Bounds on the charge gap of an open chain of 11 sites in the Hubbard model

The 11 sites have one orbital each, and the 10 bonds are 1–2–…–11. The Hamiltonian is H = −t Σ hᵢⱼ + U Σ nᵢ↑nᵢ↓, where hᵢⱼ = Σσ (c†ᵢσ cⱼσ + h.c.) hops along a bond. Here t = 1 and U = 2, so energies are in units of t.

E(N) is the lowest energy of this finite lattice model with N electrons and any spin. We bound Δ = E(12) + E(10) − 2E(11).

Bounds are rounded outwards (lower ones down, upper ones up). Differences and percentages come from the printed numbers.

The one-electron levels are ±1.932, ±1.732, ±1.414, ±1, ±0.518 and 0, so 11 free electrons leave an open shell, with one in the orbital at 0. Site by site, the frontier orbital is (0.41, 0, −0.41, 0, 0.41, 0, −0.41, 0, 0.41, 0, −0.41) at 0. The graph is bipartite, so particle–hole symmetry gives E(12) = E(10) + 2.

energy | N = 10 | N = 11 | N = 12 | second difference
free electrons | −13.192 | −13.192 | −13.192 | 0.000
least interaction energy | 0 | 0 | 2 | 2
best determinant found (upper bounds) | −8.651 | −7.952 | −6.651 | 0.602
Lanczos vector (upper bounds) | −9.437 | −8.670 | −7.437 | 0.466

The Lanczos vectors have spins 0, 1/2 and 0. To prove Δ > 0, lower bounds on E(10) and E(12) must add up to more than 2×(−8.670) = −17.340. For each N we minimize ⟨H⟩ over moments for which ⟨A†B⟩ is a positive semidefinite matrix and ⟨A†(Σnᵢ − N)⟩ = 0, averaging over the symmetry (1↔11, 2↔10, 3↔9, 4↔8, 5↔7), and verify the dual solution in interval arithmetic. For N = 11 every multiplet has a member with total Sᶻ = ½, so that is fixed too. Rung 0 draws A and B from 1, cᵢσ, nᵢ, nᵢ↑nᵢ↓, cᵢ↑cᵢ↓ and the spins Sᵢ, and each later rung adds a family, all together with adjoints, spin-rotated images and i ↔ j.

rung | added | most moments | seconds | E(10) ≥ | E(11) ≥ | E(12) ≥ | Δ ≥ | Δ ≤
0 | – | 247 | 0.3 | −13.192 | −13.192 | −11.192 | −7.044 | 9.510
1 | nᵢ↓cᵢ↑ on the 11 sites | 332 | 0.2 | −9.994 | −9.160 | −7.994 | −0.648 | 1.446
2 | Sᶻᵢcⱼ↑ + S⁻ᵢcⱼ↓ on the 10 bonds | 612 | 0.8 | −9.711 | −8.894 | −7.711 | −0.082 | 0.914
3 | Sᶻᵢcₖ↑ + S⁻ᵢcₖ↓ on the 9 pairs i, k two bonds apart | 1008 | 2.7 | −9.605 | −8.822 | −7.605 | 0.130 | 0.770
4 | c†ⱼ↓cᵢ↑cᵢ↓ on the 10 bonds | 1560 | 5.5 | −9.591 | −8.812 | −7.591 | 0.158 | 0.750
5 | c†ᵢσ cⱼσ′ and cᵢσ cⱼσ′ on the 10 bonds | 1918 | 12 | −9.559 | −8.787 | −7.559 | 0.222 | 0.700
6 | nᵢcⱼ↑ on the 10 bonds | 2595 | 21 | −9.521 | −8.752 | −7.521 | 0.298 | 0.630

Rung 3 is the first to prove Δ > 0. By the last, 11 electrons are favoured over both 10 and 12 for every chemical potential between −8.670 + 9.521 = 0.851 and −7.521 + 8.670 = 1.149. The last brackets on the three energies are 0.084, 0.082 and 0.084 wide, which makes that on Δ 0.332 wide, or 71% of the trial states' |Δ|.

Rung 6 gives these bounds when it is told less about the sector.

rung 6 with | E(10) ≥ | E(11) ≥ | E(12) ≥ | Δ ≥ | Δ ≤
no condition on Sᶻ | −9.521 | −8.790 | −7.521 | 0.298 | 0.706
only ⟨Σnᵢ⟩ = N | −9.521 | −8.790 | −7.521 | 0.298 | 0.706

These are some of the last rung's uncertified moments, with the symmetry-averaged trial states' in brackets.

moment | N = 10 | N = 11 | N = 12
⟨n₁⟩ | 0.911 (0.910) | 1.000 (1.000) | 1.089 (1.090)
⟨n₂⟩ | 0.951 (0.957) | 1.000 (1.000) | 1.049 (1.042)
⟨n₃⟩ | 0.878 (0.873) | 1.000 (1.000) | 1.122 (1.127)
⟨n₄⟩ | 0.929 (0.939) | 1.000 (1.000) | 1.071 (1.061)
⟨n₅⟩ | 0.868 (0.855) | 1.000 (1.000) | 1.132 (1.145)
⟨n₆⟩ | 0.926 (0.932) | 1.000 (1.000) | 1.074 (1.068)
Σ⟨nᵢ↑nᵢ↓⟩ | 1.405 (1.482) | 1.736 (1.802) | 2.405 (2.482)

Around other electron numbers, rung 6 gives:

N | E(N) ≥ | E(N) ≤ | Δ ≥ | trial Δ | Δ ≤
7 | −9.481 | −9.423 | – | – | –
8 | −9.862 | −9.800 | 0.339 | 0.468 | 0.592
9 | −9.780 | −9.709 | 0.035 | 0.181 | 0.323
10 | −9.521 | −9.437 | 0.342 | 0.495 | 0.663
11 | −8.752 | −8.670 | 0.298 | 0.466 | 0.630
12 | −7.521 | −7.437 | 0.342 | 0.495 | 0.663
13 | −5.780 | −5.709 | 0.035 | 0.181 | 0.323
14 | −3.862 | −3.800 | 0.339 | 0.468 | 0.592
15 | −1.481 | −1.423 | – | – | –